Density-matrix bounds for trisulfane (HSSSH) as the S1–S2 bond stretches, (6e, 6o)

The model geometry is C2, with these bond lengths in Å: S1–S2, S2–S3 2.07; S1–H1, S3–H2 1.35. Angles: S3–S2–S1 107°, H1–S1–S2 98°. Dihedral: S3–S2–S1–H1 86°. From there S1–S2 is set to r = 1.8, 2.07, 2.5, 3, 3.5, 4.1 and 5.2 Å, the pieces moving rigidly. At each point H is the Coulomb Hamiltonian of 6 electrons in the 6 natural orbitals of a singlet CASSCF/def2-SVP solution, with 22 inner orbitals kept full. This finite model is defined by its integrals in double precision, and its lower bounds say nothing about the continuum.

Orbitals at 2.07 Å (main atomic weights):
1: σ(S3–H2); S3 3p 56%, H2 1s 38%
2: σ(S1–S2); S1 3p 46%, S2 3p 42%
3: σ(S2–S3); S2 3p 47%, S3 3p 39%
4: σ*(S–S); S2 3p 33%, S3 3p 25%, S1 3p 22%
5: σ*(S–S); S2 3p 44%, S1 3p 21%, S3 3p 16%
6: σ*(S3–H2); H2 1s 48%, S3 3p 40%

E(r) is H's lowest singlet eigenvalue, in millihartree (mEh) from −1193.368 hartree. The correlation energy will mean its depth below the restricted Hartree–Fock solution of H that is reached from Φ, the closed-shell determinant of these orbitals with most weight in that state. How do the lower bounds hold up along this path, and do MP2 or coupled cluster fall below them?

Energy bounds are rounded outwards (lower ones down, upper ones up), and MP2, CCSD and CCSD(T) energies towards E. The bounds' gaps, and the percentages that follow, come from the printed numbers.

⟨H⟩ is linear in the one- and two-electron density matrices (the moments), so its minimum under conditions that every state obeys is a lower bound, here certified in interval arithmetic. The minimizing moments are called the optimum. With annihilators a, occupations n = a†a and their total N, ⟨B†B⟩ ≥ 0 for any linear combination B of monomials aa (D), a†a† (Q) or a†a (G). For aaa (T1) or a†aa (T2), the three-electron terms cancel in ⟨B†B + BB†⟩ ≥ 0. The moments are spin-invariant, and obey the sum rules ⟨X(N − 6)⟩ = ⟨XS_z⟩ = 0 for X = 1 or a†a.

Full CI gives the trial state Ψ, which is numerically exact, so the gaps below are the lower bounds' own slack.
r | natural occupations | weight of Φ | correlation energy | E ≤
1.8 Å | 1.99 1.98 1.97 0.03 0.02 0.01 | 0.97 | 41.3 | −3.671
2.07 Å | 1.98 1.97 1.97 0.03 0.02 0.02 | 0.96 | 47.7 | −47.399
2.5 Å | 1.98 1.97 1.88 0.12 0.03 0.02 | 0.91 | 64.9 | −32.651
3 Å | 1.98 1.97 1.63 0.37 0.03 0.02 | 0.79 | 97.4 | −6.062
3.5 Å | 1.98 1.97 1.35 0.65 0.03 0.02 | 0.66 | 135 | 6.344
4.1 Å | 1.98 1.97 1.15 0.85 0.03 0.02 | 0.56 | 171 | 10.347
5.2 Å | 1.98 1.97 1.01 0.99 0.03 0.02 | 0.49 | 206 | 11.462

Lower bounds, with each gap as a share of the correlation energy:
r | DQ | DQG | DQG+T1 | DQG+T1+T2
1.8 Å | −60.3 (137%) | −5.091 (3.4%) | −3.832 (0.39%) | −3.686 (0.036%)
2.07 Å | −117.0 (146%) | −49.134 (3.6%) | −47.623 (0.47%) | −47.427 (0.059%)
2.5 Å | −136.7 (160%) | −34.84 (3.4%) | −32.979 (0.51%) | −32.692 (0.063%)
3 Å | −123.6 (121%) | −8.27 (2.3%) | −6.348 (0.29%) | −6.097 (0.036%)
3.5 Å | −108.2 (85%) | 4.389 (1.4%) | 6.115 (0.17%) | 6.321 (0.017%)
4.1 Å | −99.8 (64%) | 8.644 (1.0%) | 10.168 (0.10%) | 10.332 (0.0088%)
5.2 Å | −95.5 (52%) | 9.812 (0.80%) | 11.346 (0.056%) | 11.451 (0.0053%)
mean seconds | 0.06 | 0.1 | 0.3 | 1.6

Next is the DQG optimum, uncertified. An eigenvalue is the least value of a condition's mean square over B with coefficients of norm 1 (– if above −10⁻⁵).
r | DQG gap | largest difference from Ψ's occupations | T1 eigenvalue | T2 eigenvalue | gap closed by T1
1.8 Å | 1.420 | 0.0017 | −0.0019 | −0.0031 | 89%
2.07 Å | 1.735 | 0.0021 | −0.0023 | −0.0036 | 87%
2.5 Å | 2.189 | 0.0022 | −0.0039 | −0.0063 | 85%
3 Å | 2.208 | 0.0025 | −0.0055 | −0.0091 | 87%
3.5 Å | 1.955 | 0.0062 | −0.0060 | −0.0099 | 88%
4.1 Å | 1.703 | 0.0071 | −0.0065 | −0.011 | 89%
5.2 Å | 1.650 | 0.0018 | −0.0095 | −0.014 | 93%

At 2.07 Å, Ψ has the leading weights |222000⟩ 0.961, |022002⟩ 0.0069, |220200⟩ 0.0059 (digits are occupations of that point's natural orbitals, in order). The DQG optimum violates T2, for example on orbitals 2 [σ(S1–S2)], 3 [σ(S2–S3)] and 4, 5 [σ*(S–S)]. Take B₁ = a†₃↓a₄↓a₂↑ and B₂ = a†₂↓a₅↓a₂↑ (braces are anticommutators).
rounded mean of | Ψ | DQG
{B₁†, B₁} = n₂↑(1−n₃↓)n₄↓ + (1−n₂↑)n₃↓(1−n₄↓) = n₃↓ − n₂↑n₃↓ + n₂↑n₄↓ − n₃↓n₄↓ | 0.0141 | 0.0143
{B₂†, B₂} = n₂↑(1−n₂↓)n₅↓ + (1−n₂↑)n₂↓(1−n₅↓) | 0.0050 | 0.0031
{B₁†, B₂} = −[n₂↑ + (1−n₂↑)]a†₂↓a†₄↓a₅↓a₃↓ = −a†₂↓a†₄↓a₅↓a₃↓ | 0.0071 | 0.0076
In the last column the cross term's size exceeds the Cauchy–Schwarz limit √(0.0143×0.0031) = 0.0067. For B = B₁ − 2B₂, ⟨B†B + BB†⟩ = 0.0143 + 4×0.0031 − 4×0.0076 = −0.0037, against 0.0057 in Ψ. Alone, this 2×2 block gives E ≥ −49.117, closing 1.0% of the gap.

That optimum also violates T1, for example on orbitals 2 [σ(S1–S2)] and 4, 5 [σ*(S–S)]. Take B₁ = a₄↓a₄↑a₂↑, B₂ = a₅↓a₄↑a₂↑ and B₃ = a₅↓a₅↑a₂↑.
rounded mean of | Ψ | DQG
{B₁†, B₁} = n₂↑n₄↑n₄↓ + (1−n₂↑)(1−n₄↑)(1−n₄↓) = 1 − n₂↑ − n₄↑ − n₄↓ + n₂↑n₄↑ + n₂↑n₄↓ + n₄↑n₄↓ | 0.0113 | 0.0129
{B₂†, B₂} = n₂↑n₄↑n₅↓ + (1−n₂↑)(1−n₄↑)(1−n₅↓) | 0.0072 | 0.0054
{B₃†, B₃} = n₂↑n₅↑n₅↓ + (1−n₂↑)(1−n₅↑)(1−n₅↓) | 0.0048 | 0.0032
{B₁†, B₂} = [n₂↑n₄↑ − (1−n₂↑)(1−n₄↑)]a†₄↓a₅↓ = −(1 − n₂↑ − n₄↑)a†₄↓a₅↓ | 0.0044 | 0.0041
{B₁†, B₃} = [n₂↑ + (1−n₂↑)]a†₄↑a†₄↓a₅↓a₅↑ = a†₄↑a†₄↓a₅↓a₅↑ | 0.0057 | 0.0066
{B₂†, B₃} = [n₂↑n₅↓ − (1−n₂↑)(1−n₅↓)]a†₄↑a₅↑ = −(1 − n₂↑ − n₅↓)a†₄↑a₅↑ | 0.0041 | 0.0042
For B = B₁ + B₂ − 2B₃, the last column gives ⟨B†B + BB†⟩ = 0.0129 + 0.0054 + 4×0.0032 + 2×0.0041 − 4×0.0066 − 4×0.0042 = −0.0039, against 0.0073 in Ψ. Alone, this 3×3 block gives E ≥ −49.125, closing 0.5% of the gap.

At 3 Å, where the DQG gap is largest in mEh, Ψ has the leading weights |222000⟩ 0.794, |220200⟩ 0.178, |202020⟩ 0.011. The DQG optimum violates T2, for example on orbitals 2 [σ(S2–S3)], 3 [σ(S1–S2)], 4 [σ*(S1–S2)] and 5 [σ*(S2–S3)]. Take B₁ = a†₂↓a₃↓a₃↑ and B₂ = a†₅↑a₄↑a₃↑.
rounded mean of | Ψ | DQG
{B₁†, B₁} = (1−n₂↓)n₃↑n₃↓ + n₂↓(1−n₃↑)(1−n₃↓) = n₂↓ − n₂↓n₃↑ − n₂↓n₃↓ + n₃↑n₃↓ | 0.1921 | 0.1897
{B₂†, B₂} = n₃↑n₄↑(1−n₅↑) + (1−n₃↑)(1−n₄↑)n₅↑ | 0.0008 | −0.0001
{B₁†, B₂} = [n₃↑ + (1−n₃↑)]a†₃↓a†₅↑a₄↑a₂↓ = a†₃↓a†₅↑a₄↑a₂↓ | −0.0096 | −0.0182
The last column's −0.0001 for B₂ is already impossible, and the cross term makes it worse. For B = B₁ + 7B₂, ⟨B†B + BB†⟩ = 0.1897 − 49×0.0001 − 14×0.0182 = −0.0700, against 0.0969 in Ψ. Alone, this 2×2 block gives E ≥ −8.12, closing 6.8% of the gap.

That optimum also violates T1, for example on orbitals 2 [σ(S2–S3)], 3 [σ(S1–S2)], 4 [σ*(S1–S2)] and 5 [σ*(S2–S3)]. Take B₁ = a₅↑a₃↓a₃↑ and B₂ = a₄↑a₃↑a₂↓.
rounded mean of | Ψ | DQG
{B₁†, B₁} = n₃↑n₃↓n₅↑ + (1−n₃↑)(1−n₃↓)(1−n₅↑) = 1 − n₃↑ − n₃↓ − n₅↑ + n₃↑n₃↓ + n₃↑n₅↑ + n₃↓n₅↑ | 0.1920 | 0.1904
{B₂†, B₂} = n₂↓n₃↑n₄↑ + (1−n₂↓)(1−n₃↑)(1−n₄↑) | 0.0007 | 0.0000
{B₁†, B₂} = −[n₃↑ + (1−n₃↑)]a†₃↓a†₅↑a₄↑a₂↓ = −a†₃↓a†₅↑a₄↑a₂↓ | 0.0096 | 0.0182
In the last column B₂ has a mean square of about zero, which by Cauchy–Schwarz leaves no room for such a cross term. For B = B₁ − 7B₂, ⟨B†B + BB†⟩ = 0.1904 + 49×0.0000 − 14×0.0182 = −0.0644, against 0.0919 in Ψ. Alone, this 2×2 block gives E ≥ −8.14, closing 5.9% of the gap.

At 5.2 Å, Ψ has the leading weights |222000⟩ 0.493, |220200⟩ 0.479, |202020⟩ 0.0066. The DQG optimum violates T1, for example on orbitals 2 [σ(S2–S3)], 3 [σ(S1–S2)], 4 [σ*(S1–S2)] and 5 [σ*(S2–S3)]. Take B₁ = a₅↓a₄↑a₂↑ and B₂ = a₅↑a₃↓a₂↑.
rounded mean of | Ψ | DQG
{B₁†, B₁} = n₂↑n₄↑n₅↓ + (1−n₂↑)(1−n₄↑)(1−n₅↓) = 1 − n₂↑ − n₄↑ − n₅↓ + n₂↑n₄↑ + n₂↑n₅↓ + n₄↑n₅↓ | 0.0015 | 0.0014
{B₂†, B₂} = n₂↑n₃↓n₅↑ + (1−n₂↑)(1−n₃↓)(1−n₅↑) | 0.0018 | 0.0004
{B₁†, B₂} = [n₂↑ + (1−n₂↑)]a†₄↑a†₅↓a₅↑a₃↓ = a†₄↑a†₅↓a₅↑a₃↓ | 0.0000 | −0.0031
In the last column the cross term's size exceeds the Cauchy–Schwarz limit √(0.0014×0.0004) = 0.0007. For B = B₁ + B₂, ⟨B†B + BB†⟩ = 0.0014 + 0.0004 − 2×0.0031 = −0.0044, against 0.0033 in Ψ. Alone, this 2×2 block, the better of two tried, gives E ≥ 9.854, closing 2.5% of the gap.

MP2, CCSD (iterated from the CISD amplitudes) and CCSD(T) are floating-point values for the same H, on the restricted Hartree–Fock solution that Φ relaxes to. A value below a lower bound is marked with the first rung that shows it. Unmarked values lie above E.
r | HOMO–LUMO gap (hartree) | MP2 | CCSD | CCSD(T)
1.8 Å | 0.84 | 9.5 | −3.634 | −3.652
2.07 Å | 0.78 | −31.3 | −47.340 | −47.366
2.5 Å | 0.46 | −7.2 | −32.546 | −32.588
3 Å | 0.30 | 37.5 | −5.941 | −6.002
3.5 Å | 0.21 | 66.8 | 6.424 | 6.348
4.1 Å | 0.16 | 75.3 | 10.358 | 10.278 < DQG+T1+T2
5.2 Å | 0.11 | 44.5 | 11.403 < DQG+T1+T2 | 11.328 < DQG+T1
CCSD(T) is below this H's exact energy at 4.1 Å and 5.2 Å, at 5.2 Å by at least 11.451 − 11.328 = 0.123 mEh (0.060% of the correlation energy). CCSD is below this H's exact energy at 5.2 Å, by at least 11.451 − 11.403 = 0.048 mEh (0.023% of the correlation energy).

One point's lower bound and another's upper bound enclose E(5.2 Å) − E(2.07 Å), which the trial energies put at 58.861.
conditions | at least | at most | width over that
DQG | 9.812 − (−47.399) = 57.211 | 11.462 − (−49.134) = 60.596 | 5.8%
DQG+T1 | 11.346 − (−47.399) = 58.745 | 11.462 − (−47.623) = 59.085 | 0.58%
DQG+T1+T2 | 11.451 − (−47.399) = 58.85 | 11.462 − (−47.427) = 58.889 | 0.066%
DQG proves that 2.07 Å is the lowest of these points in this orbital space, whereas DQ cannot rule out 1.8 Å, 2.5 Å, 3 Å, 3.5 Å, 4.1 Å or 5.2 Å.